Choosing N-representability conditions beyond P, Q and G: 9 electrons in 7 orbitals of the ketenyl radical with its C2–C1–H angle at 145°

The ketenyl radical (C₂HO, SMILES [CH]=C=O, with its heavy atoms numbered from the left), with its C2–C1–H angle set to 145°. It lies in the xy plane. Bond lengths in Å: C1–C2 1.25; C2–O 1.18. We keep 9 electrons in 7 localized ROHF/cc-pVDZ orbitals of the doublet, and freeze the other 12. Filled in the mean field: 1 = σ(C1–C2), 2 = sp(O), 3 = πz(C2–O), 4 = π(C1–C2). Half filled: 5 = pz(C1) + pz(C2) − pz(O). Empty: 6 = πz*(C1–C2–O), 7 = σ*(C1–C2).

H = Σ h_pq E_pq + ½ Σ (pq|rs)(E_pq E_rs − δ_qr E_ps), where E_pq = a_p†a_q + b_p†b_q, and a and b annihilate up and down electrons. Our bounds are for this finite model, defined by these rounded integrals, with h_pq = h_qp, (pq|rs) = (qp|rs) = (rs|pq) and all others zero. Repulsion integrals under 10 were replaced by their mean field. All energies are in millihartree.
h11 = −4502, h22 = −4120, h33 = −3914, h44 = −3377, h55 = −3388, h66 = −3377, h77 = −2973, h12 = 20, h14 = −55, h17 = 87, h24 = 5, h27 = 74, h35 = 51, h36 = −12, h47 = 120, h56 = 262
(11|11) = 767, (11|22) = 255, (11|33) = 364, (11|44) = 530, (11|55) = 503, (11|66) = 507, (11|77) = 711, (22|22) = 888, (22|33) = 588, (22|44) = 221, (22|55) = 294, (22|66) = 386, (22|77) = 260, (33|33) = 591, (33|44) = 293, (33|55) = 344, (33|66) = 453, (33|77) = 365, (44|44) = 501, (44|55) = 428, (44|66) = 408, (44|77) = 528, (55|55) = 456, (55|66) = 428, (55|77) = 501, (66|66) = 503, (66|77) = 517, (77|77) = 717
(13|13) = 17, (14|14) = 74, (15|15) = 67, (16|16) = 28, (17|17) = 136, (23|23) = 64, (25|25) = 19, (26|26) = 30, (35|35) = 75, (36|36) = 98, (45|45) = 22, (46|46) = 15, (47|47) = 37, (56|56) = 110, (57|57) = 29, (67|67) = 40
(11|12) = 10, (11|14) = 25, (11|35) = 90, (11|36) = −82, (11|47) = −27, (11|56) = 18, (22|17) = −34, (22|27) = −34, (22|35) = −154, (22|36) = 137, (22|47) = −14, (22|56) = −133, (33|14) = 15, (33|17) = −57, (33|27) = −20, (33|35) = −94, (33|36) = 48, (33|47) = −21, (33|56) = −120, (44|17) = 33, (44|35) = 62, (44|36) = −41, (44|47) = −13, (44|56) = 58, (55|17) = 40, (55|35) = 41, (55|36) = −12, (55|56) = 51, (66|14) = 14, (66|17) = −40, (66|35) = 17, (66|36) = −42, (66|47) = −19, (66|56) = −34, (77|14) = 28, (77|35) = 83, (77|36) = −77, (77|47) = −18, (77|56) = 34
(13|15) = 30, (13|16) = −12, (13|67) = 24, (14|17) = −18, (14|56) = −14, (15|46) = −13, (15|57) = 20, (15|67) = 44, (16|37) = 14, (16|57) = 22, (16|67) = −14, (17|36) = 41, (17|47) = 23, (17|56) = 82, (23|25) = −34, (23|26) = 41, (25|26) = −24, (27|35) = 11, (27|56) = 10, (35|36) = −68, (35|56) = 47, (36|47) = 10, (37|57) = 10, (37|67) = −10, (47|56) = 18

How cheaply can we bound the energy E of the lowest doublet to within 3? The variational 2-RDM (two-electron reduced density matrix) lower bound, or bootstrap, is a semidefinite program. Its unknowns are the one- and two-body moments (expectation values), and it minimizes ⟨H⟩ under conditions that the true state meets. The moments that it finds, the minimizer, need not be those of any state. They can be taken real, and averaged over spin rotations and the changes of orbitals' signs that leave H unchanged. For an open shell, averaging over rotations makes the program smaller but the bound weaker. We start with the sum rules ⟨N⟩ = 9, ⟨E_pq N⟩ = 9⟨E_pq⟩ and ⟨S²⟩ = ¾, and with ⟨O†O⟩ ≥ 0 for every O that removes two electrons (the P condition), adds two (Q) or moves one (G). At each step we try further conditions, going on to larger ones, up to a limit, if none gains much. We shortlist them by their results, and from that list keep the cheapest that meets the target, or else the cheapest that gains at least three quarters as much as the best.

For orbital 1, say, α1 = a1†a1, β1 = b1†b1, α1′ = 1 − α1, n1 = E11, m1 = 2 − n1, q1 = n1 − 1, S1 is its spin, and z1, s1 and d1 project on zero, single and double occupation. A configuration lists the number of electrons in each orbital. The upper bound comes from a truncated configuration-interaction (CI) trial state, here CI in the configurations 2222100, 2212110, 2212200, 2202120, 2202210, 1222011, 0222102, 1212111, 1222101, 1221210, 2221011 and 2220102, at −20851.65. Its main configurations, with their weights rounded down, are 2222100 96.4%, 2212110 1.0%, 2212200 0.79%, 2202120 0.69%, 2202210 0.46%, 1222011 0.22%. We build several such states with the help of full CI, which is affordable here, and pick one with a small error. Full CI also guides the search, by showing how much is left to gain. Numbers are computed in floating point unless they are called proved. Proved bounds are rounded outwards. Unproved energies and gains can be off by 1 in their last digit, as we round them so that they add up. Working uses the printed numbers, an expectation value given without working uses the unrounded moments, and a 0 may be a small number rounded.

Step 1. P, Q and G give −20864.08, which leaves a gap of 12.43. We show a few of the moments, rounded, in units of 10⁻⁴. We mostly pick ones that differ a lot from the trial state's, or that a test below depends on.
moment | meaning | trial state | minimizer
d6 | πz*(C1–C2–O) doubly occupied | 70 | 181
m4 | holes in π(C1–C2) | 10 | 221
q5 | excess electrons in orbital 5 | 104 | 326
S1·S4 | spin correlation of σ(C1–C2) and π(C1–C2) | 0 | 12
S4·S5 | spin correlation of π(C1–C2) and orbital 5 | 0 | 19
S5·S6 | spin correlation of orbital 5 and πz*(C1–C2–O) | −68 | −79
E61E75 | electrons from σ(C1–C2) to πz*(C1–C2–O) and from orbital 5 to σ*(C1–C2) | 140 | −106
Against the trial state, the minimizer changes the terms of H that move no electrons by +15.1. Among the others, it saves most on moving two electrons from σ(C1–C2) and orbital 5 to πz*(C1–C2–O) and σ*(C1–C2) (−4.1), then a pair from σ(C1–C2) to σ*(C1–C2) (−3.4), then a pair from orbital 5 to πz*(C1–C2–O) (−3.2).

Erdahl's T1 condition is ⟨O†O + OO†⟩ ≥ 0 for any sum O of products of three annihilators. The three-body terms cancel. T2 is like T1, but for products of a creator followed by two annihilators. The negative eigenvalues of the whole T1 matrix, over spin orbitals, add up to −1090 in those units, with most weight on products of the orbitals 356 (18%), 147 (8%), 136 (7%) and 366 (6%). Those of T2 add up to −4780, led by 6†56 (8%), 6†36 (8%), 3†35 (4%) and 5†36 (4%).

To find the numbered tests, we scan thousands of simple inequalities at the minimizer, and pick a few that it breaks, favouring short ones with a large estimated gain. For contrast, we sometimes add one that it meets.

(1) While π(C1–C2) holds one electron, the other orbitals have spin 0 or 1, to make ½ in all. Then S4·S = ½(S² + S4² − (S − S4)²) is ¾ or −¼. So S4·S ≤ ¾ s4.
⟨S4·S⟩ = ⟨¾ s4 + S1·S4 + S2·S4 + S3·S4 + S4·S5 + S4·S6 + S4·S7⟩ = ¾(188) + 12 + 0 + 11 + 19 + 0 + 3 = 186
⟨¾ s4 − S4·S⟩ = ¾(188) − 186 = −45, which is impossible. The trial state gives 4.1.

(2) An odd number of electrons in orbital 5 leaves a net spin. With Y = q5 and T = S5 + 2 S6, Y + 2Tz is odd, so its square is at least 1, and averaging over rotations gives 3Y² + 4T² ≥ 3.
⟨Y²⟩ = ⟨1 − s5⟩ = 10000 − 9668 = 332
⟨T²⟩ = ⟨¾ s5 + 3 s6 + 4 S5·S6⟩ = ¾(9668) + 3(44) + 4(−79) = 7067
⟨3Y² + 4T² − 3⟩ = 3(332) + 4(7067) − 30000 = −736, which is impossible. The trial state gives 1178. Mixing in 736/1914 ≈ 38% of the trial state would repair it, so alone it can close at most that much of the gap.

Braces limit O to some orbitals. Three sets in braces give the orbitals for each of O's three factors. Doublet or quartet limits O to that spin. We can ask that a few orbitals have a positive reduced density matrix, with only the electron numbers and spins that the other orbitals can complete. Its higher moments are new unknowns, shared with any other condition on those orbitals.
A condition's cost is its number of Lagrange multipliers: one for an equation or inequality, and r(r + 1)/2 for each spin block with r rows, which makes 3724 for P, Q and G. Its least eigenvalue is that of its matrix at the current minimizer, in the moments' units, with a row for each distinct product of operators. Its gain is the rise in the bound when we add it and solve again. A density matrix has a row for each allowed state. Higher moments are chosen to make the least eigenvalue as large as possible, even where kept conditions share them.
To search for good orbitals for a type of condition, we estimate the gains of many choices, solve with up to three of the most promising, and list the best. Other candidates may just take the orbitals of a numbered test. In all we solve with 15 conditions, and list 9.
condition | cost | least eigenvalue | gain
(2) alone | 1 | – | 0.20
(1) alone | 1 | – | 0.21
(1) for every choice of orbitals | 7 | – | 0.30
density matrix of {5,6} | 15 | −18 | 0.88
quartet T2 on {3,5,6} | 45 | −72 | 1.08
quartet T1 on {1,3,4,5,6,7} | 210 | −22 | 0.72
T2 on {1,3,6,7}†{3,5}{3,6} | 484 | −81 | 2.00
density matrix of {3,5,6,7} | 847 | −2.5 | 3.94
T1 on {1,3,5,6,7} | 875 | −45 | 3.18
We keep the density matrix of {3,5,6,7}, and the gap falls to 8.49.

Step 2.
moment | meaning | trial state | minimizer
d7 | σ*(C1–C2) doubly occupied | 18 | 38
m4 | holes in π(C1–C2) | 10 | 88
q5 | excess electrons in orbital 5 | 104 | 177
m1n7 | holes in σ(C1–C2) times electrons in σ*(C1–C2) | 100 | 169
E71E65 | electrons from σ(C1–C2) to σ*(C1–C2) and from orbital 5 to πz*(C1–C2–O) | −652 | −800

The negative eigenvalues of T1 add up to −469, led by 147 (17%), 157 (13%), 167 (12%) and 556 (7%). Those of T2 add up to −2736, led by 6†17 (5%), 1†16 (4%), 7†17 (4%) and 5†17 (4%).

(3) This tests the amplitude for moving an electron from σ(C1–C2) to π(C1–C2) with the T1 operators u = a1b1a7, v = b1a4a7 and w = a4b4a7, writing (u,v) for ⟨u†v + vu†⟩.
(u,u) = ⟨α1β1α7 + α1′β1′α7′⟩ = ⟨½ n7 + z1 − ½ m1n7⟩ = ½(106) + 36 − ½(169) = 4.5
(v,v) = ⟨β1α4α7 + β1′α4′α7′⟩ = ⟨½ n7 + ¼ m1m4 − ¼ m1n7 − ¼ m4n7 − ⅓ S1·S4 − ⅓ S1·S7 + ⅓ S4·S7⟩ = ½(106) + ¼(64) − ¼(169) − ¼(82) − ⅓(4) − ⅓(−19) + ⅓(0) = 11.25
(w,w) = ⟨α4β4α7 + α4′β4′α7′⟩ = ⟨½ n7 + z4 − ½ m4n7⟩ = ½(106) + 14 − ½(82) = 26
(u,v) = ⟨a4†a1β1′ − a4†a1α7⟩ = ⟨½ E41m1 − ⅙ E41n7 + ⅙ E71E47⟩ = ½(5) − ⅙(−20) + ⅙(40) = 12.5
(u,w) = ⟨a4†b4†b1a1⟩ = ⟨½ E41²⟩ = ½(25) = 12.5
(v,w) = ⟨b4†b1α4′ − b4†b1α7⟩ = ⟨½ m4E41 − ⅓ E41n7 − ⅙ E71E47⟩ = ½(−9) − ⅓(−20) − ⅙(40) = −4.5
For O = 3u − 2v − w, (O,O) = 9(4.5) + 4(11.25) + 26 − 12(12.5) − 6(12.5) + 4(−4.5) = −131.5, which is impossible. The trial state gives 49.

(4) The spin of σ*(C1–C2) can't pair fully with σ(C1–C2) and πz*(C1–C2–O) at once. They have spin j ≤ 1, and its product with a spin ½ is at least −(j + 1)/2. So S7·(S1 + S6) ≥ −s7.
⟨s7 + S1·S7 + S6·S7⟩ = 30 + (−19) + (−17) = −6, which is impossible. The trial state gives 7.4.

T2′ extends T2 by letting each of its two squares add its own single annihilators, on any of the same orbitals, to O.
We solve with 18 conditions, and list 9.
condition | cost | least eigenvalue | gain
T1 on {1,4,7} | 37 | −11 | 0.63
T2′ on {1,4} | 81 | −8.4 | 0.03
density matrix of {1,6,7} | 104 | −0.74 | 0.61
(4) for every choice of orbitals | 105 | – | 0.13
T1 on {1,4,6,7} | 220 | −14 | 0.82
quartet T2 on {1,5,6,7} | 300 | −13 | 0.73
T2 on {1,2,7}†{1,7}{3,5,6} | 837 | −20 | 1.18
T1 on {1,3,5,6,7} | 875 | −13 | 0.82
T1 on {5,7}{1,4,7}{1,3,4,5,6} | 925 | −16 | 1.75
We keep T1 on {5,7}{1,4,7}{1,3,4,5,6}, and the gap falls to 6.74.

Step 3. The unit is now 10⁻⁵.
moment | meaning | trial state | minimizer
d7 | σ*(C1–C2) doubly occupied | 184 | 325
m4 | holes in π(C1–C2) | 101 | 623
q5 | excess electrons in orbital 5 | 1041 | 1622
S1·S2 | spin correlation of σ(C1–C2) and sp(O) | 0 | 42
E61E75 | electrons from σ(C1–C2) to πz*(C1–C2–O) and from orbital 5 to σ*(C1–C2) | 1403 | −90

The negative eigenvalues of T1 add up to −2398, led by 167 (12%), 157 (10%), 177 (7%) and 137 (6%). Those of T2 add up to −17591, led by 6†17 (5%), 1†17 (4%), 7†17 (4%) and 1†16 (4%).

(5) The spin of σ(C1–C2) can couple to sp(O) only while that holds one electron, and S1·S2 is −¾ in a singlet and ¼ in a triplet. So S1·S2 ≤ ¼ s2.
⟨¼ s2 − S1·S2⟩ = ¼(79) − 42 = −22.25, which is impossible. The trial state gives 0.

(6) Let T = S1 + S2 + S7, the spin of σ(C1–C2), sp(O) and σ*(C1–C2), and X = s7 − s1 − s2. If just 7 is singly occupied, X = 1 and a spin is left over, so T² ≥ ¾. Otherwise X ≤ 0. So T² ≥ ¾X.
⟨T² − ¾X⟩ = ⟨(3/2) s1 + (3/2) s2 + 2 S1·S2 + 2 S1·S7 + 2 S2·S7⟩ = (3/2)(262) + (3/2)(79) + 2(42) + 2(−177) + 2(−67) = 107.5, so it holds. The trial state gives 201.

(7) Let T = S1 + S7, the spin of σ(C1–C2) and σ*(C1–C2), and R = S − T. They must couple to spin ½, so T·S = ½(S² + T² − R²) is 0 if T² = 0, and otherwise has these ranges: T² = ¾, −¼ to ¾; T² = 2, −½ to 1. So T² + 3 T·S ≥ 0.
⟨T²⟩ = ⟨¾ s1 + ¾ s7 + 2 S1·S7⟩ = ¾(262) + ¾(331) + 2(−177) ≈ 91
⟨T·R⟩ = ⟨S1·S2 + S1·S3 + S1·S4 + S1·S5 + S1·S6 + S2·S7 + S3·S7 + S4·S7 + S5·S7 + S6·S7⟩ = 42 + (−93) + 44 + (−104) + 53 + (−67) + 0 + (−38) + (−16) + (−187) = −366
With T·S = T² + T·R, ⟨T² + 3 T·S⟩ = ⟨4 T² + 3 T·R⟩ = 4(91) + 3(−366) = −734, which is impossible. The trial state gives 406. So alone it can close at most 734/1140 ≈ 64% of the gap.

We solve with 23 conditions, and list 12.
condition | cost | least eigenvalue | gain
(7) alone | 1 | – | 0.26
(7) for every choice of orbitals | 21 | – | 0.26
(5) for every choice of orbitals | 42 | – | 0.03
T1 on {1,4,5,7} | 220 | −66 | 0.15
quartet T2 on {1,5,6,7} | 300 | −84 | 0.46
T2′ on {1,4,7} | 606 | −89 | 0.22
quartet T1 | 630 | −64 | 0.26
T2 on {1,7}†{1,2,7}{3,5,6} | 837 | −107 | 0.71
T2 on {1,2,7}†{1,7}{3,5,6} | 837 | −97 | 0.71
T1 on {1,4,5,6,7} | 875 | −78 | 0.33
T2 on {1,2,4,7}†{1,7}{3,5,6} | 1476 | −103 | 0.83
T2′ on {1,3,4,5}†{6,7}{1,5,6,7} | 2040 | −196 | 1.01
We keep T2 on {1,2,4,7}†{1,7}{3,5,6}, and the gap falls to 5.91.

Step 4. The unit is now 10⁻⁴.
moment | meaning | trial state | minimizer
m4 | holes in π(C1–C2) | 10 | 56
q5 | excess electrons in orbital 5 | 104 | 159
z2 | sp(O) empty | 0 | 6
S2·S7 | spin correlation of sp(O) and σ*(C1–C2) | 0 | −7
E61E75 | electrons from σ(C1–C2) to πz*(C1–C2–O) and from orbital 5 to σ*(C1–C2) | 140 | 13
Against the trial state, the minimizer changes the terms of H that move no electrons by +8.2. Among the others, it saves most on moving two electrons from σ(C1–C2) and orbital 5 to πz*(C1–C2–O) and σ*(C1–C2) (−1.7), then two electrons from σ(C1–C2) and π(C1–C2) to orbital 5 and πz*(C1–C2–O) (−1.1), then a pair from sp(O) to πz*(C1–C2–O) (−1.1).

The negative eigenvalues of T1 add up to −161, led by 556 (11%), 167 (11%), 147 (8%) and 177 (7%). Those of T2 add up to −1155, led by 6†17 (5%), 1†16 (3%), 3†17 (3%) and 5†17 (3%).

(8) W = S2·S7 − S1·S2 vanishes unless sp(O) has an unpaired electron. If only orbital 7 has one too, W ≥ −¾, and if only 1 has, W ≥ −¼. If both have, W is 0 in the quartet and ±½√3 in the doublets. So, rounding down, W ≥ −⅞ s2.
⟨⅞ s2 + S2·S7 − S1·S2⟩ = ⅞(5) + (−7) − 3 ≈ −5.6, which is impossible. The trial state gives 0.

We solve with 22 conditions, and list 12. From a long list like this one we also drop some at random, but never the best of all.
condition | cost | least eigenvalue | gain
(8) alone | 1 | – | 0.03
density matrix of {1,2,7} | 104 | −0.33 | 0.04
T2′ on {1,4,7} | 606 | −3.5 | 0.06
quartet T1 | 630 | −2.2 | 0.07
density matrix of {1,2,4,7} | 847 | −0.15 | 0.40
T2′ on {1,3,4,5}†{6,7}{1,5,6,7} | 2040 | −17 | 0.68
T1 on {1,3,4,5,6,7} | 2695 | −15 | 0.57
T2 on {1,3,4,5,6}†{1,5,6,7}{1,5,6,7} | 3705 | −9.1 | 0.32
T2′ on {1,2,3,4,5}†{1,5,6,7}{1,5,6,7} | 4930 | −26 | 1.14
quartet T2 on {1,2,3,4,5,6,7}†{1,3,5,6,7}{2,3,5,6,7} | 5565 | −7.0 | 0.49
all of T1 | 6958 | −16 | 0.99
T2 on {1,3,4,5,6,7}†{1,3,5,6,7}{1,3,5,6,7} | 13155 | −14 | 0.90
We keep T2′ on {1,2,3,4,5}†{1,5,6,7}{1,5,6,7}, and the gap falls to 4.77.

Step 5.
moment | meaning | trial state | minimizer
d7 | σ*(C1–C2) doubly occupied | 18 | 25
m4 | holes in π(C1–C2) | 10 | 45
q5 | excess electrons in orbital 5 | 104 | 172
S2·S7 | spin correlation of sp(O) and σ*(C1–C2) | 0 | −6
E61E75 | electrons from σ(C1–C2) to πz*(C1–C2–O) and from orbital 5 to σ*(C1–C2) | 140 | 79

The negative eigenvalues of T1 add up to −101, led by 137 (10%), 127 (10%), 557 (8%) and 147 (8%). Those of T2 add up to −510, led by 7†17 (7%), 6†17 (7%), 7†67 (5%) and 5†36 (3%).

(9) While σ*(C1–C2) holds one electron, the other orbitals have spin 0 or 1, to make ½ in all. Then S7·S = ½(S² + S7² − (S − S7)²) is ¾ or −¼. So S7·S ≥ −¼ s7.
⟨S7·S⟩ = ⟨¾ s7 + S1·S7 + S2·S7 + S3·S7 + S4·S7 + S5·S7 + S6·S7⟩ = ¾(37) + (−19) + (−6) + 0 + (−6) + (−2) + (−15) = −20.25
⟨¼ s7 + S7·S⟩ = ¼(37) + (−20.25) = −11, which is impossible. The trial state gives 6.6. So alone it can close at most 11/17.6 ≈ 62% of the gap.

We solve with 9 conditions, and list 7.
condition | cost | least eigenvalue | gain
(9) alone | 1 | – | 0.05
(9) for every choice of orbitals | 7 | – | 0.05
density matrix of {1,5,6,7} | 847 | −0.42 | 0.56
T2 on {1,6,7}†{3,5,6,7}{1,3,5,6,7} | 3093 | −7.2 | 0.09
all of T1 | 6958 | −9.9 | 0.48
T2′ on {1,3,4,5,6,7} | 30201 | −22 | 1.78
T2 on {1,2,3,4,5,6,7}†{3,4,5,6,7}{1,3,4,5,6,7} | 35700 | −14 | 0.80
We keep T2′ on {1,3,4,5,6,7}, and the gap falls to 2.99.

These five additions cost 38379, and meet the target. Leaving out each addition in turn would lose 0.02, 0.00, 0.00, 0.11 and 1.78. So T2 on {1,2,4,7}†{1,7}{3,5,6}, the costliest that the target can spare, could now be dropped, which would save 1476 and leave a gap of 2.99. For comparison, P, Q and G would leave 6.05 with all of T1 at a cost of 6958, or 2.61 with all of T2′ at a cost of 74781.

For the member of the multiplet with Sz = S, which S₊ annihilates, instead of the average over rotations, P, Q and G alone would cost 10675 and leave an energy gap of 5.84.

For the conditions that we kept, the Lagrange multipliers write H as a constant plus terms with nonnegative expectation values (a sum-of-squares certificate, too long to print). Rounding them and the trial state, checking in exact arithmetic and rounding the result outwards proves −20854.65 ≤ E ≤ −20851.64. Strictly, that window is slightly wider than the target.
Evaluating the certificate in the trial state shows where the remaining gap is, rounded so as to add up: 0.39 in Q, 0.52 in G, 0.05 in the density matrix of {3,5,6,7}, 0.42 in T2′ on {1,2,3,4,5}†{1,5,6,7}{1,5,6,7} and 1.61 in T2′ on {1,3,4,5,6,7}. The other conditions have under 0.01 each. Full CI gives −20854.08, so 2.43 of the gap is the trial state's own error.